Intermediate Hamiltonians for a donor with a Gaussian central cell

In the continuum in three dimensions, H = −½∇² + V(r) in atomic units, with V(r) = −1/r − 2e^(−r²). Bound the lowest level E with ℓ = 2 and with ℓ = 3, by splitting off a solvable Coulomb Hamiltonian H₀ and projecting the rest on N functions. Errors, in brackets, are relative to the binding energy.

Bounds are rounded outwards (lower ones down, upper ones up), and the Sturmians' κ and Z in the safe direction. Errors come from the printed numbers.

Write H = H₀ + W with W > 0. By Cauchy–Schwarz, W ≥ Σ|i⟩(B⁻¹)ᵢⱼ⟨j| for any N functions, where Bᵢⱼ = ⟨i|1/W|j⟩. Bazley takes H₀'s lowest eigenstates, so the levels are bounded below by those of an N×N matrix, but capped at the first level of H₀ that is left out. Ritz's upper bound uses ⟨i|W|j⟩ in place of B⁻¹. Integrals and eigenvalues are enclosed in interval arithmetic, and errors are measured from the middle of a validated node count's interval. The tables give that matrix's lowest eigenvalue, the cap, and the resulting bounds.

For ℓ = 2, −0.055655414 < E < −0.055655413, and the next level is between −0.0313090 and −0.0313089. The base potential −1.9/r leaves W = 0.9/r − 2e^(−r²). H₀'s levels begin −361/1800, −361/3200 and −0.0722, and its first two reduced radial functions are r³e^(−19r/30) and (1 − 19r/120)r³e^(−19r/40). In the first, ⟨1/W⟩ ≈ 6.15663, whose inverse 0.162427 replaces ⟨W⟩ ≈ 0.187059. For N = 2, with normalized functions, B ≈ [[6.156630, −1.966439], [−1.966439, 12.28975]] and B⁻¹ ≈ [[0.1711746, 0.02738904], [0.02738904, 0.08575104]].
N | matrix's lowest | cap | lower | Ritz | lower, next level
1 | −0.03813 | −361/3200 | −0.1129 (103%) | −0.0134 (76%) | −0.1129 (261%)
2 | −0.0556348 | −0.0722 | −0.0722 (30%) | −0.05531 (0.62%) | −0.0722 (131%)
3 | −0.0557344 | −361/7200 | −0.055735 (0.14%) | −0.055581 (0.13%) | −0.0502 (60%)
4 | −0.0557344 | −361/9800 | −0.055735 (0.14%) | −0.055583 (0.13%) | −0.0369 (18%)
6 | −0.0557342 | −361/16200 | −0.055735 (0.14%) | −0.055588 (0.12%) | −0.031356 (0.15%)
The cap sets the lower bound on E at N = 1 and 2.

The deeper base −3/r, tuned for N = 6, has the levels −0.5, −9/32 and −0.18. In its lowest state, ⟨1/W⟩ ≈ 1.765608, whose inverse 0.566377 replaces ⟨W⟩ ≈ 0.641958. For N = 2, with normalized functions, B ≈ [[1.765608, −0.5531753], [−0.5531753, 3.507409]] and B⁻¹ ≈ [[0.595819, 0.0939703], [0.0939703, 0.299931]].
N | matrix's lowest | cap | lower | Ritz | lower, next level
1 | 0.0664 | −9/32 | −0.282 (407%) | 0.142 (355%) | −0.282 (801%)
2 | −0.04433 | −0.18 | −0.180 (223%) | −0.0384 (31%) | −0.180 (475%)
3 | −0.055144 | −1/8 | −0.1250 (125%) | −0.05475 (1.6%) | −0.1250 (299%)
4 | −0.05565355 | −9/98 | −0.0919 (65%) | −0.0556475 (0.014%) | −0.0919 (194%)
6 | −0.055656395 | −1/18 | −0.05565640 (0.0018%) | −0.05565488 (0.00096%) | −0.0556 (78%)
The cap sets the lower bound on E at N = 1, 2, 3 and 4.

Bound Coulomb states are not complete, but the Sturmians Sₙ, which are r³ e^(−κr) times Laguerre polynomials orthonormal in the weight 1/r, are. With a base −Z/r, they make H₀ + ½κ² diagonal, with entries κ(n + 3) − Z for n = 0, 1, …. Projecting W on Sₙ/r then proves E ≥ −½κ² if that diagonal plus B⁻¹ is positive, and no omitted entry is negative. Any Z ≥ 1.9 keeps W positive, and Z is taken about as large as the omitted entries allow. The Ritz column uses its own κ, at which −½κ² is its result, with a safety margin of 0.00002%. For N = 1, κ = 0.475 and Z = 1.9 give the entries −0.475 and 0, and B⁻¹ ≈ 0.889552 lifts the first to 0.41. For N = 2, κ = 0.38 and Z = 1.9 give the entries −0.76, −0.38 and 0. Then B ≈ [[1.115445, 0.008912596], [0.008912596, 1.129538]], and the sum [[0.136560, −0.00707429], [−0.00707429, 0.505374]] has determinant 0.069.
N | κ | Z | lower | Sturmian Ritz | time
1 | 0.475 | 1.9 | −0.1129 (103%) | −0.055641 (0.026%) | 70 ms
2 | 0.38 | 1.9 | −0.0722 (30%) | −0.055641 (0.026%) | 0.2 s
3 | 0.3338 | 2 | −0.055712 (0.10%) | −0.055642 (0.024%) | 0.4 s
4 | 0.333698 | 2.33 | −0.055678 (0.041%) | −0.055644 (0.021%) | 0.6 s
6 | 0.333654 | 3 | −0.0556625 (0.013%) | −0.0556464 (0.016%) | 0.9 s
From below, these Sturmians don't beat the best result with six bound states.

For ℓ = 3, −0.0312502158 < E < −0.0312502157, and the next level is between −0.02000019 and −0.02000018. With the base −1.9/r, H₀'s levels begin −361/3200, −0.0722 and −361/7200, and its first two reduced radial functions are r⁴e^(−19r/40) and (1 − 19r/200)r⁴e^(−19r/50). In the first, ⟨1/W⟩ ≈ 10.526476, whose inverse 0.0949986 replaces ⟨W⟩ ≈ 0.106847. For N = 2, with normalized functions, B ≈ [[10.52648, −3.108733], [−3.108733, 18.42118]] and B⁻¹ ≈ [[0.0999815, 0.0168727], [0.0168727, 0.0571328]].
N | matrix's lowest | cap | lower | Ritz | lower, next level
1 | −0.01781 | −0.0722 | −0.0722 (131%) | −0.0059 (81%) | −0.0722 (261%)
2 | −0.030859 | −361/7200 | −0.0502 (61%) | −0.03045 (2.6%) | −0.0502 (151%)
3 | −0.03125406 | −361/9800 | −0.0369 (18%) | −0.0312433 (0.022%) | −0.0369 (84%)
4 | −0.03125418 | −361/12800 | −0.0312542 (0.013%) | −0.0312446 (0.018%) | −0.0283 (41%)
6 | −0.03125418 | −0.01805 | −0.0312542 (0.013%) | −0.0312448 (0.017%) | −0.0200035 (0.017%)
The cap sets the lower bound on E at N = 1, 2 and 3.

The deeper base −2.5/r, tuned for N = 6, has the levels −25/128, −1/8 and −25/288. In its lowest state, ⟨1/W⟩ ≈ 4.80033, whose inverse 0.208319 replaces ⟨W⟩ ≈ 0.234180. For N = 2, with normalized functions, B ≈ [[4.800329, −1.417355], [−1.417355, 8.400262]] and B⁻¹ ≈ [[0.219241, 0.0369920], [0.0369920, 0.125285]].
N | matrix's lowest | cap | lower | Ritz | lower, next level
1 | 0.01301 | −1/8 | −0.1250 (300%) | 0.0389 (224%) | −0.125 (525%)
2 | −0.02673 | −25/288 | −0.0869 (178%) | −0.0244 (22%) | −0.0869 (334%)
3 | −0.031031 | −25/392 | −0.0638 (104%) | −0.03086 (1.2%) | −0.0638 (219%)
4 | −0.031249338 | −25/512 | −0.0489 (56%) | −0.0312469 (0.011%) | −0.0489 (144%)
6 | −0.031250536 | −1/32 | −0.03125054 (0.0010%) | −0.03124976 (0.0015%) | −0.0313 (56%)
The cap sets the lower bound on E at N = 1, 2, 3 and 4.

With Sturmians, the entries are κ(n + 4) − Z. For N = 1, κ = 0.38 and Z = 1.9 give the entries −0.38 and 0, and B⁻¹ ≈ 0.899911 lifts the first to 0.52. For N = 2, κ = 0.317 and Z = 1.9 give the entries −0.632, −0.315 and 0.002. Then B ≈ [[1.111143, 0.00007774275], [0.00007774275, 1.111302]], and the sum [[0.267974, −0.0000629590], [−0.0000629590, 0.584845]] has determinant 0.16.
N | κ | Z | lower | Sturmian Ritz | time
1 | 0.38 | 1.9 | −0.0722 (131%) | −0.031250200 (0.000050%) | 70 ms
2 | 0.317 | 1.9 | −0.0503 (61%) | −0.031250200 (0.000050%) | 0.2 s
3 | 0.272 | 1.9 | −0.0370 (18%) | −0.031250200 (0.000050%) | 0.4 s
4 | 0.2500011 | 2 | −0.031250276 (0.00019%) | −0.031250200 (0.000050%) | 0.7 s
From below, four Sturmians beat the best result with six bound states.